Lowest level of an octomino with repulsive and attractive walls

· A B C D
E F G H ·

In the union of these 8 unit squares, a particle has the energy ∫|∇ψ|² + ∮αψ², so that ∂ψ/∂n + αψ = 0 on the boundary. Here α = −2 along the top of E and the bottom of D; and α = 0.5 on every other wall. Bound the lowest eigenvalue λ, in the continuum, and decide its sign. Also bound s = ∫ψ² over the walls with α = −2, for the normalized ground state.

Bounds are rounded outwards (lower ones down, upper ones up). Gaps and the bounds on s come from the printed numbers.

A constant ψ gives λ ≤ (0.5×12 − 2×2)/8 = 1/4. Along a straight run of squares, the energy per unit probability is at least the lowest level of an interval with the same length and end coefficients.

direction | runs | length | α at the ends | level ≥
along x | ABCD, EFGH | 4 | 0.5, 0.5 | 0.185
along y | AF, BG, CH | 2 | 0.5, 0.5 | 0.426
along y | D, E | 1 | −2, 0.5 | −4.168

No square's two runs are cheaper than D's, so slicing gives λ ≥ −3.983.

From above, try a piecewise bilinear ψ with these corner values:

 ·  1  2  2  5  3
19  7  2  2  7 19
 3  5  2  2  1  ·

Summed over A to H, ∫|∇ψ|² = (114 + 0 + 106 + 832 + 832 + 106 + 0 + 114)/6 = 1052/3 and ∫ψ² = (372 + 144 + 628 + 2968 + 2968 + 628 + 144 + 372)/36 = 2056/9. The integral of ψ² is 362 where α = −2 and 394 where α = 0.5. So λ ≤ −1587/2056 ≤ −0.7718.

Hersch's method gives each shared edge its own number p, and adds p∫ψ² over that edge to the energy on one side and −p∫ψ² on the other, which changes nothing in total. Each square then separates into intervals with these Robin coefficients at their ends (α at walls), and λ is at least the lowest square's level. The table gives each interval's two coefficients and its ground state, with rounded constants and coordinates measured within the square, and adds up the exact levels, each rounded down.

square | x ends: ground state | y ends: ground state | level ≥
A | (0.5, 1): cos(1.14x − 0.41) | (−1.8, 0.5): cosh(1.85(1−y) + 0.28) | 1.291 − 3.429 = −2.138
B | (−1, −1.2): cosh(1.64x − 0.71) | (0, 0.5): cos(0.653y) | −2.691 + 0.426 = −2.265
C | (1.2, −2): cosh(2.02x + 0.68) | (1.8, 0.5): cos(1.31y − 0.94) | −4.073 + 1.710 = −2.363
D | (2, 0.5): cos(1.34x − 0.98) | (−2, 0.5): cosh(2.04(1−y) + 0.25) | 1.791 − 4.168 = −2.377
E | (0.5, 2): cos(1.34x − 0.36) | (0.5, −2): cosh(2.04y + 0.25) | 1.791 − 4.168 = −2.377
F | (−2, 1.2): cosh(2.02(1−x) + 0.68) | (0.5, 1.8): cos(1.31y − 0.37) | −4.073 + 1.710 = −2.363
G | (−1.2, −1): cosh(1.64(1−x) − 0.71) | (0.5, 0): cos(0.653(1−y)) | −2.691 + 0.426 = −2.265
H | (1, 0.5): cos(1.14x − 0.72) | (0.5, −1.8): cosh(1.85y + 0.28) | 1.291 − 3.429 = −2.138

Hence λ ≥ −2.377, set by D and E. Subdividing tightens this. Each row below uses the optimal p on its grid for the lower bound, and Rayleigh–Ritz with piecewise biquadratic functions for the upper one. The best trial state's kinetic energy is 3.97. Graded parts grow as 1:3:5:… from both ends.

parts per side | numbers p | functions | lower | upper | gap/kinetic energy | time
1 | 9 | 47 | −2.372 | −1.945 | 11% | 6 ms
2 equal | 50 | 157 | −2.236 | −2.054 | 4.6% | 10 ms
4 graded | 228 | 569 | −2.142 | −2.093 | 1.2% | 20 ms
8 graded | 968 | 2161 | −2.113 | −2.100 | 0.33% | 70 ms
16 graded | 3984 | 8417 | −2.1047 | −2.1014 | 0.083% | 0.3 s

The attraction pulls λ below zero, which the bilinear trial state is the first to prove.

If α = −2 is changed to β, the old ground state shows that the new level is at most −2.1014 + (β + 2)s.

β | lower | upper | hence
−3 | −6.6283 | −6.6205 | s ≤ 4.53
−2.2 | −2.8281 | −2.8218 | s ≤ 3.64
−1.8 | −1.4780 | −1.4728 | s ≥ 3.11
−1 | 0.1126 | 0.1144 | s ≥ 2.21

The best biquadratic trial state has s = 3.37, with 50.0% along the top of E and 50.0% along the bottom of D.